Critical couplings of the well r e^(−r) + 12e^(−2r), from Birman–Schwinger traces

In the continuum in three dimensions, H = −∇² − g v(r) (ħ = 1, mass ½), with v(r) = r e^(−r) + 12e^(−2r). Bound states with ℓ = 0 appear at couplings g₁ < g₂ < …. Bound the first two from the sums Tₙ = Σⱼ gⱼ⁻ⁿ, then repeat for v multiplied by e^(−r) and for v multiplied by r.

Bounds are rounded outwards (lower ones down, upper ones up). Percentages come from the printed numbers.

At zero energy the reduced radial function obeys f″ = −g v f. Starting from f(∞) = 1, it is regular when the Jost function D(g) = f(0) vanishes. In f = Σ(−g)ⁿfₙ, with f₀ = 1, each fₙ₊₁ is v fₙ integrated twice from infinity. With D = Σ(−g)ⁿdₙ:

v f₀ = r e^(−r) + 12e^(−2r)
f₁ = (2 + r)e^(−r) + 3e^(−2r)
d₁ = 2 + 3 = 5
v f₁ = (2r + r²)e^(−2r) + (24 + 15r)e^(−3r) + 36e^(−4r)
f₂ = (7/8 + r + r²/4)e^(−2r) + (34/9 + 5r/3)e^(−3r) + 9e^(−4r)/4
d₂ = 7/8 + 34/9 + 9/4 = 497/72 ≈ 6.902778
v f₂ = (7r/8 + r² + r³/4)e^(−3r) + (21/2 + 142r/9 + 14r²/3)e^(−4r) + (136/3 + 89r/4)e^(−5r) + 27e^(−6r)
f₃ = (53/324 + 65r/216 + r²/6 + r³/36)e^(−3r) + (725/576 + 23r/18 + 7r²/24)e^(−4r) + (1627/750 + 89r/100)e^(−5r) + 3e^(−6r)/4
d₃ = 53/324 + 725/576 + 1627/750 + 3/4 = 2813353/648000 ≈ 4.341594
v f₃ = (53r/324 + 65r²/216 + r³/6 + r⁴/36)e^(−4r) + (53/27 + 935r/192 + 59r²/18 + 5r³/8)e^(−5r) + (725/48 + 13127r/750 + 439r²/100)e^(−6r) + (3254/125 + 1143r/100)e^(−7r) + 9e^(−8r)
f₄ = (2801/165888 + 899r/20736 + 265r²/6912 + r³/72 + r⁴/576)e^(−4r) + (104059/540000 + 22873r/72000 + 29r²/180 + r³/40)e^(−5r) + (390061/648000 + 7661r/13500 + 439r²/3600)e^(−6r) + (51271/85750 + 1143r/4900)e^(−7r) + 9e^(−8r)/64
d₄ = 2801/165888 + 104059/540000 + 390061/648000 + 51271/85750 + 9/64 ≈ 1.550070
d₅ ≈ 0.3556523, d₆ ≈ 0.05678927

Decimals are shown rounded, and later steps use unrounded values. D is the determinant Π(1 − g/gⱼ) of a positive kernel, so T₁ = d₁, T₂ = d₁T₁ − 2d₂, and so on by Newton's identities:

T₂ = 25 − 497/36 = 403/36 ≈ 11.19444
T₃ = 2015/36 − 2485/72 + 2813353/216000 = 7448353/216000 ≈ 34.48312
T₄ = 7448353/43200 − 200291/2592 + 2813353/129600 − 6124885631/987840000 ≈ 110.6505
T₅ ≈ 357.8529, T₆ ≈ 1159.266

Positivity means Tₙ^(−1/n) < g₁ < Tₙ₋₁/Tₙ. By Bonferroni's inequalities, the first zero of D cut off at order n is a lower bound for odd n and an upper one for even n. A validated node count gives 0.308541077 < g₁ < 0.308541078, and brackets give each printed bound's relative error, from the middle of that interval.

n | Tₙ^(−1/n) | Tₙ₋₁/Tₙ | zero at order n
1 | 0.200 (35%) | none | 0.200 (35%)
2 | 0.2988 (3.2%) | 0.447 (45%) | none
3 | 0.3072 (0.43%) | 0.325 (5.3%) | 0.3019 (2.2%)
4 | 0.30832 (0.072%) | 0.3117 (1.0%) | 0.30907 (0.17%)
5 | 0.308502 (0.013%) | 0.30921 (0.22%) | 0.308515 (0.0085%)
6 | 0.3085338 (0.0024%) | 0.30869 (0.048%) | 0.30854203 (0.00031%)

Four traces also define a 2×2 Ritz problem, (T₁ − gT₂)(T₃ − gT₄) = (T₂ − gT₃)², or g² − 3.372612g + 0.9498710 = 0. Its roots G₁ ≈ 0.310168 and G₂ ≈ 3.0624 give g₁ ≤ 0.3102, 1.9 times closer than T₃/T₄, and g₂ ≤ 3.07. Taking G₂⁻⁴ ≈ 0.01137 out of T₄ raises that trace's bound from 0.3083270 to g₁ ≥ 0.3083349, which removes 3.7% of its error. Taking G₁⁻² ≈ 10.395 out of T₂ gives g₂ ≥ 1.11, which is 18% below the node count's g₂ ≈ 1.3548.

For v multiplied by e^(−r):
v f₀ = r e^(−2r) + 12e^(−3r)
f₁ = (1/4 + r/4)e^(−2r) + 4e^(−3r)/3
d₁ = 1/4 + 4/3 = 19/12 ≈ 1.583333
v f₁ = (r/4 + r²/4)e^(−4r) + (3 + 13r/3)e^(−5r) + 16e^(−6r)
f₂ = (7/512 + r/32 + r²/64)e^(−4r) + (71/375 + 13r/75)e^(−5r) + 4e^(−6r)/9
d₂ = 7/512 + 71/375 + 4/9 = 372931/576000 ≈ 0.6474497
d₃ ≈ 0.1190647, d₄ ≈ 0.01239006
T₂ = 361/144 − 372931/288000 = 349069/288000 ≈ 1.212045
T₃ = 6632311/3456000 − 7085689/6912000 + 17783674291/49787136000 ≈ 1.251137
T₄ ≈ 1.980967 − 0.7847382 + 0.1885191 − 0.04956025 ≈ 1.335188
Then g² − 11.28341g + 9.665340 = 0, so 0.93029 ≤ g₁ ≤ 0.9339 and, from T₂, 3.90 ≤ g₂ ≤ 10.35.

For v multiplied by r:
v f₀ = r²e^(−r) + 12r e^(−2r)
f₁ = (6 + 4r + r²)e^(−r) + (3 + 3r)e^(−2r)
d₁ = 6 + 3 = 9
v f₁ = (6r² + 4r³ + r⁴)e^(−2r) + (72r + 51r² + 15r³)e^(−3r) + (36r + 36r²)e^(−4r)
f₂ = (57/8 + 21r/2 + 27r²/4 + 2r³ + r⁴/4)e^(−2r) + (286/27 + 170r/9 + 9r² + 5r³/3)e^(−3r) + (63/32 + 9r/2 + 9r²/4)e^(−4r)
d₂ = 57/8 + 286/27 + 63/32 = 17009/864 ≈ 19.68634
d₃ ≈ 18.72833, d₄ ≈ 9.891307
T₂ = 81 − 17009/432 = 17983/432 ≈ 41.62731
T₃ = 17983/48 − 17009/96 + 5461181573/97200000 ≈ 253.6537
T₄ ≈ 2282.884 − 819.4896 + 168.5550 − 39.56523 ≈ 1592.384
Then g² − 1.938167g + 0.2825926 = 0, so 0.158305 ≤ g₁ ≤ 0.15882 and, from T₂, 0.710 ≤ g₂ ≤ 1.780.

In these two cases node counts give g₁ ≈ 0.93065 and 0.158354, and g₂ ≈ 4.6913 and 0.83724, so g₂/g₁ goes from 4.39 to 5.04 and 5.29. Bargmann's 1/T₁ now falls short of g₁ by 32% and 30%, and T₂^(−1/2) by 2.4% and 2.1%.